Counting the levels of a three-quarter-power potential for bottom–charm mesons

In the continuum in three dimensions, H = −0.4∇² + V(r), in GeV and GeV⁻¹, for a reduced mass of 1.25, with V(r) = −0.6/r^(3/4) + 0.3r^(3/4). For E = 1.5, 1.2 and 0.9, limit the number N(ℓ) of levels below E with angular momentum ℓ, and the total Σ(2ℓ + 1)N(ℓ).

Limits and their constants are rounded outwards to the digits shown (lower ones down, upper ones up), before being turned into whole counts. The tables' limits and the percentages come from the printed numbers.

In t = ln r, N(ℓ) counts the levels of −d²/dt² − q below −λ², where λ = ℓ + ½ and q = r²(E − V)/0.4. At E = 1.5, q = 0.75(2r^(5/4) + 5r² − r^(11/4)), which peaks at r ≈ 6.1 and vanishes at 9.41. As q ≤ 45.6 ≤ 7.5², only ℓ ≤ 6 can count (Hardy). Each nodal interval needs its own share of ∫q₊^p dt, where q₊ = max(q, 0) (Bargmann for p = 1, otherwise Glaser–Martin–Grosse–Thirring):
∫q₊ dt ≈ 56.057, times 1/2, gives N ≤ 28.03/λ
∫q₊² dt ≈ 1712.2, times 3/16, gives N ≤ 321.1/λ³
∫q₊⁴ dt ≈ 2451200, times 945/8192, gives N ≤ 282800/λ⁷
∫√q₊ dt ≈ 13.102, times 2/π, gives N ≤ 8.35, as V is monotonic (Calogero–Cohn)
Solvable wells in t, with y ∝ r^b, give both limits. Morse's c + A(2y − y²) has ⌈(√A − √(λ² − c))/|b| − ½⌉ levels. Pöschl and Teller's c + Ay/(1 + y)² has ⌈(√(A + b²/4) − 2√(λ² − c))/b − ½⌉ levels. A negative count means none. Interval arithmetic proves:
(a) Aimed at ℓ = 4, y = (r/6.1)^(3/2) allows q ≥ −9.45 + 55(2y − y²), so N ≥ ⌈4.444 − 2√(λ² + 9.45)/3⌉.
(b) Aimed at ℓ = 0, y = (r/5.5)^(3/2) allows q ≥ −1.43 + 38(2y − y²), so N ≥ ⌈3.609 − 2√(λ² + 1.43)/3⌉.
(c) Aimed at ℓ = 4, y = (r/5.5)⁴ allows q ≤ 13.38 + 148y/(1 + y)², so N ≤ ⌈2.583 − √(λ² − 13.38)/2⌉ for λ² > 13.38.
(d) Aimed at ℓ = 0, y = (r/6.1)^(5/4) allows q ≤ 46(2y − y²), so N ≤ ⌈4.926 − 4λ/5⌉.
The table has the three integral limits that depend on λ, which are to be rounded down, and the lettered ones, which are to be rounded up. Then come the range that all the limits prove, Calogero and Cohn's included, and the true N from a validated node count.
ℓ | p=1 | p=2 | p=4 | (a) | (b) | (c) | (d) | proved | N
0 | 56.1 | 2570 | 36200000 | 2.36 | 2.74 | none | 4.53 | 3–5 | 4
1 | 18.7 | 95.2 | 16600 | 2.16 | 2.33 | none | 3.73 | 3–4 | 3
2 | 11.3 | 20.6 | 464 | 1.80 | 1.76 | none | 2.93 | 2–3 | 3
3 | 8.01 | 7.49 | 43.96 | 1.33 | 1.14 | none | 2.13 | 2–3 | 2
4 | 6.23 | 3.53 | 7.57 | 0.81 | 0.50 | 1.28 | 1.33 | 1–2 | 1
5 | 5.10 | 1.93 | 1.86 | 0.24 | −0.15 | 0.53 | 0.53 | 1 | 1
6 | 4.32 | 1.17 | 0.58 | −0.35 | −0.80 | −0.10 | −0.27 | 0 | 0
The total, 62, is bracketed by 3 + 9 + 10 + 14 + 9 + 11 = 56 and 5 + 12 + 15 + 21 + 18 + 11 = 82. For ℓ ≤ 6, Bargmann alone allows 382, and all the integrals 159. Numerically, as λ rises from ½, N drops at λ ≈ 1.03, 2.69, 4.33 and 5.95. These have Σλ ≈ 14.00 and Σλ³ ≈ 312.4, which are 50% and 97% of their Lieb–Thirring limits, 28.03 and 321.1.

At E = 1.2, q = 1.5r^(5/4) + 3r² − 0.75r^(11/4), which peaks at r ≈ 4.7 and vanishes at 7.32. As q ≤ 23.77 ≤ 5.5², only ℓ ≤ 4 can count. The integrals are about 29.789, 472.77, 183610 and 9.6957, so N ≤ 14.90/λ, 88.65/λ³, 21190/λ⁷ and 6.18.
(a) Aimed at ℓ = 3, y = (r/4.7)^(3/2) allows q ≥ −3.24 + 27(2y − y²), so N ≥ ⌈2.964 − 2√(λ² + 3.24)/3⌉.
(b) Aimed at ℓ = 0, y = (r/4.5)^(3/2) allows q ≥ −1.1 + 23(2y − y²), so N ≥ ⌈2.697 − 2√(λ² + 1.1)/3⌉.
(c) Aimed at ℓ = 3, y = (r/4.3)⁴ allows q ≤ 7.68 + 72y/(1 + y)², so N ≤ ⌈1.680 − √(λ² − 7.68)/2⌉ for λ² > 7.68.
(d) Aimed at ℓ = 0, y = (r/4.7)^(5/4) allows q ≤ 24(2y − y²), so N ≤ ⌈3.420 − 4λ/5⌉.
ℓ | p=1 | p=2 | p=4 | (a) | (b) | (c) | (d) | proved | N
0 | 29.8 | 710 | 2720000 | 1.71 | 1.92 | none | 3.02 | 2–4 | 3
1 | 9.94 | 26.3 | 1250 | 1.40 | 1.47 | none | 2.22 | 2–3 | 2
2 | 5.96 | 5.68 | 34.8 | 0.91 | 0.88 | none | 1.42 | 1–2 | 1
3 | 4.26 | 2.07 | 3.30 | 0.34 | 0.26 | 0.62 | 0.62 | 1 | 1
4 | 3.32 | 0.98 | 0.57 | −0.27 | −0.39 | −0.09 | −0.18 | 0 | 0
The total, 21, is bracketed by 2 + 6 + 5 + 7 = 20 and 4 + 9 + 10 + 7 = 30.

At E = 0.9, q = 0.75(2r^(5/4) + 3r² − r^(11/4)), which peaks at r ≈ 3.5 and vanishes at 5.44. As q ≤ 11.24 ≤ 3.5², only ℓ ≤ 2 can count. The integrals are about 14.513, 108.47, 9398.5 and 6.9062, so N ≤ 7.257/λ, 20.34/λ³, 1085/λ⁷ and 4.40.
(a) Aimed at ℓ = 2, y = (r/3.5)^(3/2) allows q ≥ −1.82 + 13(2y − y²), so N ≥ ⌈1.903 − 2√(λ² + 1.82)/3⌉.
(b) Aimed at ℓ = 0, y = (r/3.3)^(3/2) allows q ≥ −0.08 + 10(2y − y²), so N ≥ ⌈1.608 − 2√(λ² + 0.08)/3⌉.
(c) Aimed at ℓ = 2, y = (r/3.5)^(5/4) allows q ≤ 0.25 + 11(2y − y²), so N ≤ ⌈2.154 − 4√(λ² − 0.25)/5⌉ for λ² > 0.25.
(d) Aimed at ℓ = 0, y = (r/3.3)^(5/4) allows q ≤ 12(2y − y²), so N ≤ ⌈2.272 − 4λ/5⌉.
ℓ | p=1 | p=2 | p=4 | (a) | (b) | (c) | (d) | proved | N
0 | 14.6 | 163 | 139000 | 0.94 | 1.22 | none | 1.88 | 2 | 2
1 | 4.84 | 6.03 | 63.6 | 0.55 | 0.59 | 1.03 | 1.08 | 1–2 | 1
2 | 2.91 | 1.31 | 1.78 | 0.009 | −0.07 | 0.20 | 0.28 | 1 | 1
The total, 10, is bracketed by 2 + 3 + 5 = 10 and 2 + 6 + 5 = 13.